Classical Heisenberg spins on the triangular lattice, with J₁, J₂, J₃, J₅ and J₆

The infinite triangular lattice consists of the integer points (x, y), with metric R² = x² + xy + y². Each site has a classical unit vector S in three dimensions, and H = Σ J Sᵢ·Sⱼ, counting each pair once, with couplings labelled by symmetry class.

class | R² | example | pairs per site
1 | 1 | (0,0) to (1,0) | 3
2 | 3 | (0,0) to (1,1) | 3
3 | 4 | (0,0) to (2,0) | 3
5 | 9 | (0,0) to (3,0) | 3
6 | 12 | (0,0) to (2,2) | 3

Bound the ground-state energy per site, E₀, for (J₁, J₂, J₃, J₅, J₆) = (4, 3, 2, −2, −1), (−3, 1, 1, −1, 1), (6, 2, 1, 1, 1) and (−8, 3, 5, 8, 4).

Decimal bounds are rounded outwards (lower ones down, upper ones up). The field that saturates the spins is rounded up, and gaps come from the printed bounds.

The Luttinger–Tisza method relaxes |S| = 1 on every site to ⟨|S|²⟩ = 1 on average. The energy is then a quadratic form in Fourier modes, so E₀ ≥ min λ(k), where λ is Λ = ½ Σ J e^(ik·r), summed over the separations r. Here k·r = ux + vy.
Λ = J₁(cos u + cos(u−v) + cos v) + J₂(cos(2u−v) + cos(u+v) + cos(u−2v)) + J₃(cos 2u + cos(2u−2v) + cos 2v) + J₅(cos 3u + cos(3u−3v) + cos 3v) + J₆(cos(4u−2v) + cos(2u+2v) + cos(2u−4v))

Symmetric points of the zone give:
k₁ = (0°, 0°): 3J₁ + 3J₂ + 3J₃ + 3J₅ + 3J₆
k₂ = (180°, 0°): 3J₃ + 3J₆ − J₁ − J₂ − J₅
k₃ = (−120°, 120°): (6J₂ + 6J₅ + 6J₆ − 3J₁ − 3J₃)/2

For (4, 3, 2, −2, −1), in terms of each class's mean C = ⟨Sᵢ·Sⱼ⟩, the energy per site is E = 12C₁ + 9C₂ + 6C₃ − 6C₅ − 3C₆ ≥ −36. A squared sum of the spins a, b, c, … of a cluster is never negative, and averaging it over the cluster's symmetry images constrains these means. Brackets give the classes of its pairs. Elaborate squares can do better than simple ones, but are listed only where they match the best bound from λ.
On the 6-site cluster a (0,0), b (1,0), c (2,0), d (0,1), e (1,1), f (0,2) [ab, ad, bc, bd, be, ce, de, df, ef in class 1; ae, bf, cd in 2; ac, af, cf in 3], ⟨|a + b + c + d + e + f|²⟩ = 6 + 18C₁ + 6C₂ + 6C₃, so L₁ = 1 + 3C₁ + C₂ + C₃ ≥ 0.
On the regular hexagon a (1,0), b (2,0), c (0,1), d (2,1), e (0,2), f (1,2) [ab, ac, bd, ce, df, ef in 1; ad, ae, bc, bf, cf, de in 2; af, be, cd in 3], ⟨|a + b + c + d + e + f|²⟩ = 6 + 12C₁ + 12C₂ + 6C₃, so L₂ = 1 + 2C₁ + 2C₂ + C₃ ≥ 0.
On a (0,0), b (2,0), c (1,1), d (0,2), e (2,2) [bc, cd in 1; ac, ce in 2; ab, ad, bd, be, de in 3; ae in 6], L₃ = ⟨|a + b + c + d + e|²⟩ = 5 + 4C₁ + 4C₂ + 10C₃ + 2C₆ ≥ 0.
On the rectangle a (0,0), b (3,0), c (−1,2), d (2,2) [ac, bd in 2; ab, cd in 5; ad, bc in 6], ⟨|a − b + c − d|²⟩ = 4 + 4C₂ − 4C₅ − 4C₆, so L₄ = 1 + C₂ − C₅ − C₆ ≥ 0. So E + 11 = (16/5)L₁ + (4/5)L₂ + (1/5)L₃ + (17/5)L₄ + (13/5)(1 − C₅) ≥ 0.
In floating point, λ = 18, −2, −9 at the symmetric points. The least found is −9, at k₃. A grid of N steps along each reciprocal period misses at most B(2π/N)²/8, where B sums bounds on Λ's second derivatives in those phases. With B = 204, the grids N = 8, 64, 8192 (refined only where needed, in interval arithmetic) have the least λ = −7.7279, −8.9755, −9.0000, and so prove E₀ ≥ −23.5, −9.23, −9.0001.
Coplanar spins at azimuth k·r on the site at r, with k = (120°, 0°), all at polar angle 90° (as whenever none is given), have C = (0, −1/2, 0, 1, −1/2) and E = −9. So −9.0001 ≤ E₀ ≤ −9. Relative to the size of the upper bound, the gaps were 300% (bonds), 22% (squares) and 0.0011% (Luttinger–Tisza, all from the grid and rounding). The lower bound used only ⟨|S|²⟩ = 1, so it holds for every mode. The uniform mode has eigenvalue 18, so at magnetization M, E ≥ −9.0001 + 27.0001M², and a field h ≥ 54.01, which adds −hM, saturates the spins.

For (−3, 1, 1, −1, 1), E = −9C₁ + 3C₂ + 3C₃ − 3C₅ + 3C₆ ≥ −21.
On the sites of L₂, ⟨|a − b − c + d + e − f|²⟩ = 6 − 12C₁ + 12C₂ − 6C₃, so L₅ = 1 − 2C₁ + 2C₂ − C₃ ≥ 0.
On the centred triangle a (2,−2), b (−2,0), c (0,0), d (0,2) [ac, bc, cd in 3; ab, ad, bd in 6], ⟨|a + b + c + d|²⟩ = 4 + 6C₃ + 6C₆, so L₆ = 2 + 3C₃ + 3C₆ ≥ 0.
On the straight row a (−1,0), b (0,0), c (1,0), d (2,0) [ab, bc, cd in 1; ac, bd in 3; ad in 5], ⟨|a − b + c − d|²⟩ = 4 − 6C₁ + 4C₃ − 2C₅, so L₇ = 2 − 3C₁ + 2C₃ − C₅ ≥ 0.
On a (0,−1), b (−2,0), c (0,0), d (1,0), e (0,2) [ac, cd in 1; ab, ad, de in 2; bc, ce in 3; ae, bd in 5; be in 6], L₈ = ⟨|b + c + e − a − d|²⟩ = 5 − 4C₁ − 2C₂ + 4C₃ − 4C₅ + 2C₆ ≥ 0.
On a (2,−2), b (−2,0), c (0,0), d (1,0), e (0,2) [cd in 1; ad, de in 2; ac, bc, ce in 3; bd in 5; ab, ae, be in 6], ⟨|a + 2b + c − d + e|²⟩ = 8 − 2C₁ − 4C₂ + 8C₃ − 4C₅ + 10C₆, so L₉ = 4 − C₁ − 2C₂ + 4C₃ − 2C₅ + 5C₆ ≥ 0. So E + 227/30 = (11/5)L₅ + (2/15)L₆ + L₇ + (3/10)L₈ + (2/5)L₉ ≥ 0.
Here λ = −3, 9, 6 at the symmetric points. A numerical search suggests the line k = (q, 0). Along it, with t = cos q, λ = 8t⁴ − 8t³ + 2t² + 2t − 7, which is least at t = −0.1991. The least found is −7.2432, at k = (101.5°, 0°). With B = 124, the grids N = 8, 64, 8192 have the least λ = −7, −7.2431, −7.2432, and so prove E₀ ≥ −16.6, −7.40, −7.2433.
Coplanar spins with k = (101.5°, 0°) have C = (0.20042, −0.43975, −0.28034, 0.71094, −0.38212) and E ≤ −7.2432. So −7.2433 ≤ E₀ ≤ −7.2432. The gaps were 190% (bonds), 4.5% (squares) and 0.0014% (Luttinger–Tisza, all from the grid and rounding).

For (6, 2, 1, 1, 1), E = 18C₁ + 6C₂ + 3C₃ + 3C₅ + 3C₆ ≥ −33.
On (2,−2), (−2,0), (0,2) [all pairs in class 6], ⟨|a + b + c|²⟩ = 3 + 6C₆, so L₁₀ = 1 + 2C₆ ≥ 0.
On the centred hexagon a (2,−1), b (0,0), c (3,0), d (1,1), e (−1,2), f (2,2), g (0,3) [ab, ac, ad, bd, be, cd, cf, de, df, dg, eg, fg in 2; ae, af, bc, bg, cg, ef in 5; ag, bf, ce in 6], L₁₁ = ⟨|a + b + c − d + e + f + g|²⟩ = 7 + 12C₅ + 6C₆ ≥ 0.
On the centred hexagon a (1,0), b (2,0), c (0,1), d (1,1), e (2,1), f (0,2), g (1,2) [ab, ac, ad, bd, be, cd, cf, de, df, dg, eg, fg in 1; ae, af, bc, bg, cg, ef in 2; ag, bf, ce in 3], ⟨|a + b + c + 2d + e + f + g|²⟩ = 10 + 36C₁ + 12C₂ + 6C₃, so L₁₂ = 5 + 18C₁ + 6C₂ + 3C₃ ≥ 0. So E + 15/2 = (3/4)L₁₀ + (1/4)L₁₁ + L₁₂ ≥ 0.
Here λ = 33, −3, 3/2 at the symmetric points. A numerical search suggests the line k = (2q, −q). Along it, with t = cos q, λ = 512t¹⁰ + 256t⁹ − 1152t⁸ − 576t⁷ + 928t⁶ + 464t⁵ − 312t⁴ − 132t³ + 46t² + 6t − 7, which is least at t = 1/2. The least found is −15/2, at k = (120°, −60°).
Coplanar spins with k = (180°, −60°) have C = (−1/3, 1/6, 0, −1/3, −1/2) and E = −15/2. So E₀ = −15/2. The gaps were 340% (bonds) and 0 (squares).

For (−8, 3, 5, 8, 4), E = −24C₁ + 9C₂ + 15C₃ + 24C₅ + 12C₆ ≥ −84.
On the regular hexagon a (2,−1), b (0,0), c (3,0), d (−1,2), e (2,2), f (0,3) [ab, ac, bd, ce, df, ef in 2; ad, ae, bc, bf, cf, de in 5; af, be, cd in 6], ⟨|a + b + c + d + e + f|²⟩ = 6 + 12C₂ + 12C₅ + 6C₆, so L₁₃ = 1 + 2C₂ + 2C₅ + C₆ ≥ 0.
On the centred triangle a (1,−1), b (−1,0), c (0,0), d (0,1) [ac, bc, cd in 1; ab, ad, bd in 2], L₁₄ = ⟨|a + b − 2c + d|²⟩ = 7 − 12C₁ + 6C₂ ≥ 0.
On (0,0), (3,0), (0,3) [all pairs in class 5], ⟨|a + b + c|²⟩ = 3 + 6C₅, so L₁₅ = 1 + 2C₅ ≥ 0.
On the sites of L₃, ⟨|a + b − 2c + d + e|²⟩ = 8 − 8C₁ − 8C₂ + 10C₃ + 2C₆, so L₁₆ = 4 − 4C₁ − 4C₂ + 5C₃ + C₆ ≥ 0. So E + 125/4 = (1/4)L₁₁ + (15/2)L₁₃ + L₁₄ + 3L₁₅ + 3L₁₆ ≥ 0.
Here λ = 36, 24, 99/2 at the symmetric points. A numerical search suggests the line k = (q, −q). Along it, with t = cos q, λ = 512t⁶ − 728t⁴ + 88t³ + 252t² − 82t − 6, which is least at t = 0.7963. The least found is −29.2457, at k = (37.2°, −37.2°). With B = 628, the grids N = 8, 64, 8192 have the least λ = −24.8701, −29.2071, −29.2457, and so prove E₀ ≥ −73.3, −29.97, −29.2458.
Coplanar spins with k = (37.2°, −37.2°) have C = (0.6206599, 0.0879170, −0.1058415, −0.4884059, −0.1526458) and E ≤ −29.2456. So −29.2458 ≤ E₀ ≤ −29.2456. The gaps were 187% (bonds), 6.9% (squares) and 0.00068% (Luttinger–Tisza, all from the grid and rounding).